Band minimum with Raman-type spin–orbit coupling, in a centred rectangular lattice with plane group c2mm

A spin-½ particle in the infinite plane has H = p² + 0.6 p₁σy + 0.2 σz + V, where p₁ and p₂ are the components of −i∇ along ∇x and across it (on the side of ∇y), and

V = 0.6 C₁
C₁ = cos x cos y

The coordinates are the phases bᵢ·r of the conventional cell's reciprocal basis, so ∇² = ∂x² + 0.5∂y², with energies in units of ħ²b₁²/2m. Reciprocal vectors G = (h, j) have integer entries with h + j even, and |G|² = h² + 0.5j². Bound its least energy E₁ over all Bloch vectors.

Bounds are rounded outwards (lower ones down, upper ones up), and squared distances are rounded up. Percentages come from the printed numbers.

Term by term, V ≥ v = −(0.6×1) = −0.6. First bound E₀, the least energy of p² + V, whose eigenfunction is positive and so fully symmetric.

function | t = p² | mean square
f₁ = 1 | 0 | 1
f₂ = cos x cos y | 1.5 | 1/4
f₃ = cos 2y | 2 | 1/2
f₄ = cos 2x | 4 | 1/2
f₅ = cos 2x cos 2y | 6 | 1/4

C₁f₁ = f₂
Vf₁ = 0.6 f₂
C₁f₂ = (1/4) f₁ + (1/4) f₃ + (1/4) f₄ + (1/4) f₅
Vf₂ = 0.15 f₁ + 0.15 f₃ + 0.15 f₄ + 0.15 f₅

Orthogonal to f₁ and f₂, p² + V ≥ t + v ≥ 2 − 0.6 = 1.4. So E = −0.06 is a lower bound if the Schur complement of p² + V − E on f₁ and f₂ is nonnegative. Each other function lowers that by at most the product of its couplings over t + v − E, which leaves [[a, b], [b, c]], with
a = 0.06
c = 0.39 − 0.01125/1.46 − 0.01125/3.46 − 0.005625/5.46 ≥ 0.378
b = 0.15
As a > 0 and ac ≥ b², E₀ ≥ −0.06. From above, f₁ + u f₂ has energy (0.3 u + 0.375 u²)/(1 + 0.25 u²), and u = −0.39 gives E₀ ≤ −0.057. More functions give −0.0592 ≤ E₀ ≤ −0.0591.

Without V the least energy is min [p² − √(0.36 p² + 0.04)] = −0.2, so E₁ ≥ −0.800. Multiplying the minimizing spinor plane wave by that eigenfunction gives E₁ ≤ E₀ − 0.2 ≤ −0.259. Completing squares, H = (p₁ + 0.3σy)² + p₂² − 0.09 + 0.2σz + V. A gauge field, even a matrix one, can't bring the kinetic energy below that of the spinor's modulus, so this diamagnetic inequality gives E₁ ≥ E₀ − 0.09 − 0.2 ≥ −0.350. Or give a share s of p² to the spin terms and the rest to V, and add the two parts' least energies. These rows include the best of s = 0.1, 0.2, …, 0.9:

s | spin part ≥ | lattice part ≥ | E₁ ≥
0.3 | −0.334 | −0.084 | −0.418
0.5 | −0.236 | −0.114 | −0.350
0.7 | −0.207 | −0.174 | −0.381

V's symmetries, with the spin turned to match and time reversed for each reflection, leave 1/4 of the zone, a quadrilateral with corners Γ = (0, 0), (0, 1), (3/4, 0) and (1/4, 1). Keep 86 spinor waves, and use H ≥ p² − 0.6 |p| − 0.8 on the rest, with |p| ≥ |G| − max |k|, in a Schur complement at energy 0.6, to get a lower matrix. Cut the domain into cells, and let μ be the lower matrix's least eigenvalue at k, which is at most the lowest band there. For any point c, μ − |k − c|² is concave in k, so its least value at the corners bounds the whole cell. With rounded entries, eight triangles give E₁ ≥ −0.288:

corners | μ there | c | squared distance to c | least difference
Γ, (0, 1), (1/8, 1/2) | −0.268, 0.060, −0.156 | (0, 0.17) | 0.015, 0.345, 0.071 | −0.285
Γ, (1/4, 1/4), (1/8, 1/2) | −0.268, −0.227, −0.156 | (0.07, 0.07) | 0.008, 0.049, 0.096 | −0.276
Γ, (3/8, 0), (1/4, 1/4) | −0.268, −0.229, −0.227 | (0.14, 0) | 0.020, 0.056, 0.044 | −0.288
(1/8, 1/2), (0, 1), (1/4, 1) | −0.156, 0.060, −0.044 | (0.14, 0.55) | 0.002, 0.121, 0.114 | −0.158
(1/8, 1/2), (1/2, 1/2), (1/4, 1) | −0.156, −0.127, −0.044 | (0.27, 0.5) | 0.022, 0.053, 0.126 | −0.180
(1/4, 1/4), (3/8, 0), (1/2, 1/2) | −0.227, −0.229, −0.127 | (0.32, 0.12) | 0.014, 0.011, 0.105 | −0.241
(1/4, 1/4), (1/2, 1/2), (1/8, 1/2) | −0.227, −0.127, −0.156 | (1/4, 1/4) | 0, 0.094, 0.047 | −0.227
(3/8, 0), (3/4, 0), (1/2, 1/2) | −0.229, −0.044, −0.127 | (0.39, 0.07) | 0.003, 0.133, 0.105 | −0.232

Ritz's value at Γ gives E₁ ≤ −0.267042. The slack is the distance to the best upper bound, as a share of E₀ − E₁ ≈ 0.208. Now bisect the worst cell repeatedly, each half keeping its parent's bound if that is better. Here the corner values and distances aren't rounded.

method | E₁ ≥ | slack | time
diamagnetic | −0.350 | 40% | –
sharing, s = 0.5 | −0.350 | 40% | –
two triangles | −0.344 | 37% | 13 ms
eight triangles | −0.286 | 9.1% | 75 ms
30 triangles | −0.267115 | 0.035% | 0.3 s

So −0.267115 ≤ E₁ ≤ −0.267042. The spin terms gain between 1.03 and 1.05 times what they do without V. At other couplings:

spin–orbit terms times | E₀ − E₁ | without V | a near-best k
0.5 | [0.201, 0.202] | 0.200 | (0, 0)
1 | [0.207, 0.209] | 0.200 | (0, 0)
1.5 | [0.259, 0.260] | 0.252 | (0.38, 0)